CH₃ torsion in 1-methylpyrrolidine: the A–E splitting

The CH₃ group of 1-methylpyrrolidine (SMILES CN1CCCC1), in one puckered conformation, turns about its C–N bond. In cm⁻¹, on 2π-periodic functions,

H = −5.47 d²/dφ² + V, V = 1498(1 − cos 3φ)/2 + 17(1 − cos 6φ)/2.

V was fitted to MP2/def2-TZVP energies along a relaxed scan, and F = 5.47 comes from the reduced moment of inertia; the rounded numbers define H.

H mixes the waves exp(imφ) only within a class of m modulo 3. Let E_A and E_E be the lowest levels for m ≡ 0 and m ≡ 1, and bound δ = E_E − E_A. All claims are about this model, not about experiment.

Bounds, including derived ones, are rounded outwards (lower ones down, upper ones up). Widths, ratios and the difference of two Ritz values come from the printed numbers.

With c = cos 3φ, V = 766 − 749c − 17c² ≥ 0. The positive function exp(bc) has local energy Hψ/ψ = V + 49.23(bc − b²(1 − c²)). At b = 2.7 that is 407.1133 − 616.079c + 341.8867c², least at c = 0.901, so by Barta's inequality both levels are at least 129.57.

In plane waves the diagonal is 5.47m² + 757.5, and m is coupled to m ± 3 by −374.5 and to m ± 6 by −4.25. For E_E keep the 7 waves m = −8, −5, −2, 1, 4, 7, 10, whose diagonal entries are 1107.58, 894.25, 779.38, 762.97, 845.02, 1025.53, 1304.5. The lowest eigenvector of this block is about (0.133, 0.338, 0.543, 0.585, 0.426, 0.212, 0.070), and gives E_E ≤ 138.41.

Since V ≥ 0 and E_E ≤ 138.5, on the omitted waves H − E_E is at least the diagonal matrix 5.47m² − 138.5, which is 523.37 at m = −11, 785.93 at m = 13, 933.62 at m = −14 and 1261.82 at m = 16, and larger beyond. Eliminating them (a Schur complement) therefore takes at most Σₘ H_am H_mb/(5.47m² − 138.5) from the block, as a matrix in a and b. The corners lose 374.5²/523.37 + 4.25²/933.62 = 267.99 at m = −8 and 374.5²/785.93 + 4.25²/1261.82 = 178.47 at m = 10; the off-diagonal entries beside them lose 3.04 and 2.03, and the diagonal loses 0.0345 at m = −5 and 0.0230 at m = 7. With 129.90 subtracted from its diagonal, the lowered block has the positive pivots 709.7, 563.5, 397.5, 274.9, 193.8, 148.9, 1.5. So E_E ≥ 129.90.

Keeping more waves of least |m| in each class gives (fewer than 3 do not bound δ, and are left out):

waves | E_A | E_E | δ | width/final δ | time
3 | ≤ 249.9 | ≤ 254.5 | no bound | – | 3 ms
5 | [50, 156] | [−73, 159] | [−229, 109] | 5.0×10⁸ | 20 ms
7 | [132.04, 137.73] | [129.90, 138.41] | [−8, 7] | 2.2×10⁷ | 30 ms
9 | [135.17, 135.46] | [135.09, 135.54] | [−0.37, 0.37] | 1100000 | 50 ms
11 | [135.2906, 135.2997] | [135.288, 135.305] | [−0.012, 0.015] | 40000 | 70 ms
13 | [135.29342, 135.29362] | [135.29337, 135.29376] | [−0.00025, 0.00034] | 870 | 90 ms
15 | [135.2934749, 135.2934776] | [135.2934748, 135.2934810] | [−2.8×10⁻⁶, 6.1×10⁻⁶] | 13 | 100 ms
17 | [135.293475455, 135.293475482] | [135.293476130, 135.293476196] | [6.48×10⁻⁷, 7.41×10⁻⁷] | 0.14 | 200 ms
19 | [135.29347545987, 135.29347546005] | [135.29347614152, 135.29347614202] | [6.8147×10⁻⁷, 6.8215×10⁻⁷] | 0.0010 | 200 ms
21 | [135.2934754598974, 135.2934754598984] | [135.2934761415982, 135.2934761416010] | [6.816998×10⁻⁷, 6.817036×10⁻⁷] | 5.6×10⁻⁶ | 200 ms

With 3 waves the omitted floor, 196.92 at |m| = 6, is not above the rounded upper bound 249.9, so E_A has no Schur bound. Barta's bound misses E_A by 5.7, or 8400000 times δ, and the Schur bound overtakes it with 7 waves. The two levels' brackets separate with 17 waves. The difference of two Ritz values is no bound: with 15 waves it is 3.4×10⁻⁶. For 1-methylpyrrolidine the splitting is 20.436 to 20.437 kHz, 1.25×10⁻⁷ of the free rotor's value 5.47 cm⁻¹.

Changing one thing at a time:

change | waves | E_A | δ | lower end/6.816998×10⁻⁷
CD₃ (F = 2.85) | 27 | [98.376, 98.377] | [1.116×10⁻¹⁰, 1.117×10⁻¹⁰] | 0.000164
CT₃ (F = 1.98) | 33 | [82.254, 82.255] | [2.183×10⁻¹³, 2.184×10⁻¹³] | 3.20×10⁻⁷
cos 6φ term dropped | 21 | [132.62, 132.63] | [7.65766×10⁻⁷, 7.65768×10⁻⁷] | 1.12
coefficient 1498 lowered to 1300 | 19 | [126.15, 126.16] | [2.751×10⁻⁶, 2.752×10⁻⁶] | 4.04
coefficient 1498 raised to 1700 | 21 | [144.02, 144.03] | [1.787×10⁻⁷, 1.788×10⁻⁷] | 0.262

Without the term in cos 6φ H is Mathieu's operator with q = 1498/49.23 ≈ 30.4286. The deep-well formula 295.38·√(2/π)·q^(3/4)·exp(−4√q) gives 7.983×10⁻⁷, which is 1.04 times the certified 7.65766×10⁻⁷.

Gaps and ratios use the printed bounds unless stated. Intermediate decimals and uncertified values are each rounded from full precision. The final splitting is the row with 21 waves.